Effective mass along ∇x from the ground state's density, in a hexagonal lattice with plane group p3

In the infinite continuum, H = −∇² + (∇²√ρ)/√ρ has ground state √ρ, where

ρ = 1 − 0.2 C₁ − 0.1 C₂
C₁ = sin(2x − y) − sin(x − 2y) − sin(x + y)
C₂ = cos(3x − y) + cos(2x − 3y) + cos(x + 2y)

The coordinates are the phases of the reciprocal basis vectors, in which ∇² = ∂x² + ∂x∂y + ∂y². For small k along ∇x the lowest band is φ|k|². Bound φ = m/m*, which is also a mean-field condensate's superfluid fraction at this density.

Bounds are rounded outwards (lower ones down, upper ones up). Percentages come from the printed numbers.

For periodic u, the state √ρ exp(iκ(x + u)) has energy κ²J, where J = ⟨ρ|∇(x + u)|²⟩ is a mean over the cell. The best u is exact to order κ², so φ = min J. Subdividing the cell proves 0.35 ≤ ρ ≤ 1.58, so φ ≥ 0.35. By Cauchy–Schwarz, any conserved current also gives a lower bound. A uniform one gives φ ≥ 1/⟨1/ρ⟩ ≥ 0.90. At fixed x, ρ averages to 1, so no u(x) improves on φ ≤ 1.

Any u has a residual r = ∇·ρ∇(x + u), and correcting it would lower J by exactly ⟨r (−∇·ρ∇)⁻¹ r⟩. Replacing ρ there by its extremes puts the minimum between J − R/0.35 and J − R/1.58, where R = ⟨r (−∇²)⁻¹ r⟩. These 33 waves are needed, with −∇²f = tf:

wave | t | mean square
f₁ = cos(2x − y) | 3 | 1/2
f₂ = cos(x + y) | 3 | 1/2
f₃ = sin(3x − y) | 7 | 1/2
f₄ = sin(2x − 3y) | 7 | 1/2
f₅ = sin(x + 2y) | 7 | 1/2
f₆ = cos x | 1 | 1/2
f₇ = cos y | 1 | 1/2
f₈ = sin(2x − y) | 3 | 1/2
f₉ = sin(x + y) | 3 | 1/2
f₁₀ = sin(x − 2y) | 3 | 1/2
f₁₁ = cos 2x | 4 | 1/2
f₁₂ = cos(2x − 2y) | 4 | 1/2
f₁₃ = cos(3x − 2y) | 7 | 1/2
f₁₄ = cos(2x + y) | 7 | 1/2
f₁₅ = cos(x − 3y) | 7 | 1/2
f₁₆ = sin 3x | 9 | 1/2
f₁₇ = sin(3x − 3y) | 9 | 1/2
f₁₈ = sin 3y | 9 | 1/2
f₁₉ = sin(4x − 2y) | 12 | 1/2
f₂₀ = sin(2x + 2y) | 12 | 1/2
f₂₁ = cos(4x − 3y) | 13 | 1/2
f₂₂ = cos(3x + y) | 13 | 1/2
f₂₃ = cos(x − 4y) | 13 | 1/2
f₂₄ = cos 4x | 16 | 1/2
f₂₅ = cos(4x − 4y) | 16 | 1/2
f₂₆ = cos 4y | 16 | 1/2
f₂₇ = cos(5x − 2y) | 19 | 1/2
f₂₈ = cos(2x + 3y) | 19 | 1/2
f₂₉ = sin(5x − 4y) | 21 | 1/2
f₃₀ = sin(4x + y) | 21 | 1/2
f₃₁ = sin(x − 5y) | 21 | 1/2
f₃₂ = sin(6x − 2y) | 28 | 1/2
f₃₃ = sin(2x + 4y) | 28 | 1/2

∇x·∇C₁ = 1.5 f₁ − 1.5 f₂ and ∇x·∇C₂ = −2.5 f₃ − 0.5 f₄ − 2 f₅. So u = 0 has r = −0.3 f₁ + 0.3 f₂ + 0.25 f₃ + 0.05 f₄ + 0.2 f₅ and R = 0.3²×(1/2)/3 + 0.3²×(1/2)/3 + 0.25²×(1/2)/7 + 0.05²×(1/2)/7 + 0.2²×(1/2)/7 ≈ 0.03750, giving 0.892 ≤ φ ≤ 0.977, which gains nothing from below. Next vary u in f₁, f₂, f₃ and f₅.

−∇·(C₁∇f₁) = (3/4) f₉ + (3/4) f₁₀ − (9/4) f₁₆ − (9/4) f₁₇ + 3 f₁₉
−∇·(C₂∇f₁) = −(3/4) f₆ + (3/4) f₁₅ + (9/4) f₂₂ + 3 f₂₅ + (15/4) f₂₇
−∇·(C₁∇f₂) = −(3/4) f₈ + (3/4) f₁₀ + (9/4) f₁₆ + (9/4) f₁₈ − 3 f₂₀
−∇·(C₂∇f₂) = −(3/4) f₇ + (3/4) f₁₃ + (9/4) f₂₃ + 3 f₂₄ + (15/4) f₂₈
−∇·(C₁∇f₃) = (5/4) f₆ − 2 f₁₂ − (11/4) f₁₄ + (17/4) f₂₁ + 5 f₂₄ − (23/4) f₂₇
−∇·(C₂∇f₃) = (7/4) f₄ + (7/4) f₅ + (21/4) f₂₉ + (21/4) f₃₀ + 7 f₃₂
−∇·(C₁∇f₅) = −(5/4) f₇ + 2 f₁₁ + (11/4) f₁₅ − (17/4) f₂₂ − 5 f₂₆ + (23/4) f₂₈
−∇·(C₂∇f₅) = (7/4) f₃ − (7/4) f₄ + (21/4) f₃₀ − (21/4) f₃₁ + 7 f₃₃

With coefficients c₁, c₂, c₃ and c₅, J = 1 + 0.3 c₁ − 0.3 c₂ − 0.25 c₃ − 0.2 c₅ + 1.5 c₁² + 1.5 c₂² + 3.5 c₃² − 0.175 c₃c₅ + 3.5 c₅². Near its minimum, u = −0.1 f₁ + 0.1 f₂ + 0.04 f₃ + 0.03 f₅ has J ≈ 0.96254 and
r = −0.02475 f₃ + 0.05175 f₄ − 0.003 f₅ + 0.0175 f₆ − 0.015 f₇ − 0.015 f₈ − 0.015 f₉ + 0.012 f₁₁ − 0.016 f₁₂ + 0.0075 f₁₃ − 0.022 f₁₄ + 0.009 f₁₅ + 0.09 f₁₆ + 0.045 f₁₇ + 0.045 f₁₈ − 0.06 f₁₉ − 0.06 f₂₀ + 0.034 f₂₁ − 0.048 f₂₂ + 0.0225 f₂₃ + 0.07 f₂₄ − 0.03 f₂₅ − 0.03 f₂₆ − 0.0835 f₂₇ + 0.072 f₂₈ + 0.021 f₂₉ + 0.03675 f₃₀ − 0.01575 f₃₁ + 0.028 f₃₂ + 0.021 f₃₃.
Then R ≈ 0.002398 (its largest parts being 19% from f₁₆, 8.0% from f₄ and 7.7% from f₂₇), so 0.9556 ≤ φ ≤ 0.9611. The best u has the symmetry of ∇x·∇ρ, and all such waves up to a cutoff give:

symmetrized waves in u | J ≤ | φ ≥ | φ ≤ | width/(1 − φ) | time
30 with t ≤ 7 | 0.9619 | 0.9569 | 0.9608 | 9.7% | 0.6 ms
72 with t ≤ 19 | 0.96004 | 0.95950 | 0.95992 | 1.0% | 0.6 ms
162 with t ≤ 43 | 0.959813 | 0.959776 | 0.959805 | 0.072% | 2 ms
336 with t ≤ 91 | 0.95979625 | 0.95979533 | 0.95979604 | 0.0018% | 4 ms

So 1.04188802 ≤ m*/m ≤ 1.04188880. Second order in ρ − 1 gives 1 − 0.03750, which is provably too high, by about 6.7% of 1 − φ.

Changing the modulation gives:

ρ | second order | certified φ
1 − 0.1 C₁ − 0.05 C₂ | 0.9906 | [0.9904, 0.9905]
1 − 0.1 C₂ | 0.9925 | [0.9922, 0.9923]
1 − 0.2 C₁ | 0.9700 | [0.9688, 0.9689]